Local energies for atoms coupled to cavities on a graph of five sites and seven bonds

The bonds ⟨ij⟩ are 1–2, 1–3, 1–4, 2–5, 3–4, 3–5, 4–5. N bosonic excitations hop by −Σ t(bᵢ†bⱼ + bⱼ†bᵢ). On site 2 a two-level atom holds at most one, at energy δ, and elsewhere a cavity holds any number, at energy 0. Enclose the lowest eigenvalue E₀ for
  (a) N = 3; t = 2; δ = −3
  (b) N = 3; t = 1; δ = 2

Bounds are rounded outwards (lower ones down, upper ones up). Percentages come from the rounded numbers as printed.

(a) Use the symmetric wavefunction ψ of the N positions, labelled by the sites' occupations. A hop from a site with n bosons then carries a factor n. No off-diagonal element is positive, so by Perron–Frobenius some ground state is nonnegative and has every symmetry. Up to the site permutations (1 5) and (3 4), the amplitudes (with their weights) are ψ₁ on 30000 (2), ψ₂ on 21000 (6), ψ₃ on 20100 (12), ψ₄ on 20001 (6), ψ₅ on 11100 (24), ψ₆ on 11001 (6), ψ₇ on 10200 (12), ψ₈ on 10110 (12), ψ₉ on 10101 (12), ψ₁₀ on 01200 (6), ψ₁₁ on 01110 (6), ψ₁₂ on 00300 (2), ψ₁₃ on 00210 (6). The weight w counts the configurations that share an amplitude, times N!/Π nᵢ!. H is symmetric for the squared norm Σ wψ², and ⟨H⟩ = Σ wψ(Hψ)/Σ wψ². On the amplitudes, H acts as
  (Hψ)₁ = −6ψ₂ − 12ψ₃
  (Hψ)₂ = −2ψ₁ − 3ψ₂ − 2ψ₄ − 8ψ₅
  (Hψ)₃ = −2ψ₁ − 2ψ₃ − 2ψ₄ − 4ψ₅ − 4ψ₇ − 4ψ₈
  (Hψ)₄ = −2ψ₂ − 4ψ₃ − 4ψ₆ − 8ψ₉
  (Hψ)₅ = −2ψ₂ − 2ψ₃ − 5ψ₅ − 2ψ₆ − 2ψ₉ − 2ψ₁₀ − 2ψ₁₁
  (Hψ)₆ = −4ψ₄ − 8ψ₅ − 3ψ₆
  (Hψ)₇ = −4ψ₃ − 4ψ₈ − 4ψ₉ − 2ψ₁₀ − 2ψ₁₂ − 2ψ₁₃
  (Hψ)₈ = −4ψ₃ − 4ψ₇ − 4ψ₉ − 2ψ₁₁ − 4ψ₁₃
  (Hψ)₉ = −4ψ₄ − 4ψ₅ − 4ψ₇ − 4ψ₈ − 2ψ₉
  (Hψ)₁₀ = −8ψ₅ − 4ψ₇ − 3ψ₁₀ − 4ψ₁₁
  (Hψ)₁₁ = −8ψ₅ − 4ψ₈ − 4ψ₁₀ − 3ψ₁₁
  (Hψ)₁₂ = −12ψ₇ − 6ψ₁₃
  (Hψ)₁₃ = −4ψ₇ − 8ψ₈ − 2ψ₁₂ − 4ψ₁₃
The row sums are −18, −15, −18, −18, −17, −15, −18, −18, −18, −19, −19, −18, −18, so E₀ ≥ −19 (Gershgorin).

For any positive ψ, the lowest level is a weighted average of the entry-by-entry ratios Hψ/ψ, as the overlap of ψ with that nonnegative ground state shows. So the least ratio is a lower bound (Barta), while ⟨H⟩ is an upper bound. ψ = (5, 4, 5, 5, 5, 4, 5, 5, 5, 6, 6, 5, 5) gives Hψ = (−84, −72, −90, −84, −85, −72, −92, −92, −90, −102, −102, −90, −90), with ratios −16.8, −18, −18, −16.8, −17, −18, −18.4, −18.4, −18, −17, −17, −18, −18. The least gives E₀ ≥ −92/5 = −18.4, and ⟨H⟩ = (−840 − 1728 − 5400 − 2520 − 10200 − 1728 − 5520 − 5520 − 5400 − 3672 − 3672 − 900 − 2700)/(50 + 96 + 300 + 150 + 600 + 96 + 300 + 300 + 300 + 216 + 216 + 50 + 150) = −6225/353 ≤ −17.6345.

ψ = (17, 14, 18, 17, 16, 14, 19, 19, 18, 19, 19, 20, 20) gives Hψ = (−300, −238, −320, −300, −284, −238, −338, −338, −320, −337, −337, −348, −348), with ratios of about −17.65, −17, −17.78, −17.65, −17.75, −17, −17.79, −17.79, −17.78, −17.74, −17.74, −17.4, −17.4. The least gives E₀ ≥ −338/19 ≥ −17.7895, and ⟨H⟩ = (−10200 − 19992 − 69120 − 30600 − 109056 − 19992 − 77064 − 77064 − 69120 − 38418 − 38418 − 13920 − 41760)/(578 + 1176 + 3888 + 1734 + 6144 + 1176 + 4332 + 4332 + 3888 + 2166 + 2166 + 800 + 2400) ≤ −17.6746.

Hence −17.7895 ≤ E₀ ≤ −17.6746, a gap of 0.78% of the trial energy's depth below the best unsymmetrized configuration (at −3). Numerically (uncertified) E₀ ≈ −17.6778, so the lower bound has 97% of the slack.

(b) Now
  (Hψ)₁ = −3ψ₂ − 6ψ₃
  (Hψ)₂ = −ψ₁ + 2ψ₂ − ψ₄ − 4ψ₅
  (Hψ)₃ = −ψ₁ − ψ₃ − ψ₄ − 2ψ₅ − 2ψ₇ − 2ψ₈
  (Hψ)₄ = −ψ₂ − 2ψ₃ − 2ψ₆ − 4ψ₉
  (Hψ)₅ = −ψ₂ − ψ₃ + ψ₅ − ψ₆ − ψ₉ − ψ₁₀ − ψ₁₁
  (Hψ)₆ = −2ψ₄ − 4ψ₅ + 2ψ₆
  (Hψ)₇ = −2ψ₃ − 2ψ₈ − 2ψ₉ − ψ₁₀ − ψ₁₂ − ψ₁₃
  (Hψ)₈ = −2ψ₃ − 2ψ₇ − 2ψ₉ − ψ₁₁ − 2ψ₁₃
  (Hψ)₉ = −2ψ₄ − 2ψ₅ − 2ψ₇ − 2ψ₈ − ψ₉
  (Hψ)₁₀ = −4ψ₅ − 2ψ₇ + 2ψ₁₀ − 2ψ₁₁
  (Hψ)₁₁ = −4ψ₅ − 2ψ₈ − 2ψ₁₀ + 2ψ₁₁
  (Hψ)₁₂ = −6ψ₇ − 3ψ₁₃
  (Hψ)₁₃ = −2ψ₇ − 4ψ₈ − ψ₁₂ − 2ψ₁₃
The row sums are −9, −4, −9, −9, −5, −4, −9, −9, −9, −6, −6, −9, −9, so E₀ ≥ −9.

ψ = (13, 5, 15, 13, 6, 5, 17, 17, 15, 7, 7, 20, 20) gives Hψ = (−105, −40, −121, −105, −48, −40, −141, −141, −121, −58, −58, −162, −162), with ratios of about −8.08, −8, −8.07, −8.08, −8, −8, −8.29, −8.29, −8.07, −8.29, −8.29, −8.1, −8.1. The least gives E₀ ≥ −141/17 ≥ −8.2942, and ⟨H⟩ = (−2730 − 1200 − 21780 − 8190 − 6912 − 1200 − 28764 − 28764 − 21780 − 2436 − 2436 − 6480 − 19440)/(338 + 150 + 2700 + 1014 + 864 + 150 + 3468 + 3468 + 2700 + 294 + 294 + 800 + 2400) = −9507/1165 ≤ −8.1605.

ψ = (37, 14, 43, 37, 17, 14, 50, 50, 43, 21, 21, 58, 58) gives Hψ = (−300, −114, −351, −300, −139, −114, −409, −409, −351, −168, −168, −474, −474), with ratios of about −8.11, −8.14, −8.16, −8.11, −8.18, −8.14, −8.18, −8.18, −8.16, −8, −8, −8.17, −8.17. The least gives E₀ ≥ −8.18, and ⟨H⟩ = (−22200 − 9576 − 181116 − 66600 − 56712 − 9576 − 245400 − 245400 − 181116 − 21168 − 21168 − 54984 − 164952)/(2738 + 1176 + 22188 + 8214 + 6936 + 1176 + 30000 + 30000 + 22188 + 2646 + 2646 + 6728 + 20184) ≤ −8.1620.

Hence −8.18 ≤ E₀ ≤ −8.1620, a gap of 0.22% of the trial energy's depth below the best unsymmetrized configuration (at 0). Numerically E₀ ≈ −8.1622, so the lower bound has 99% of the slack.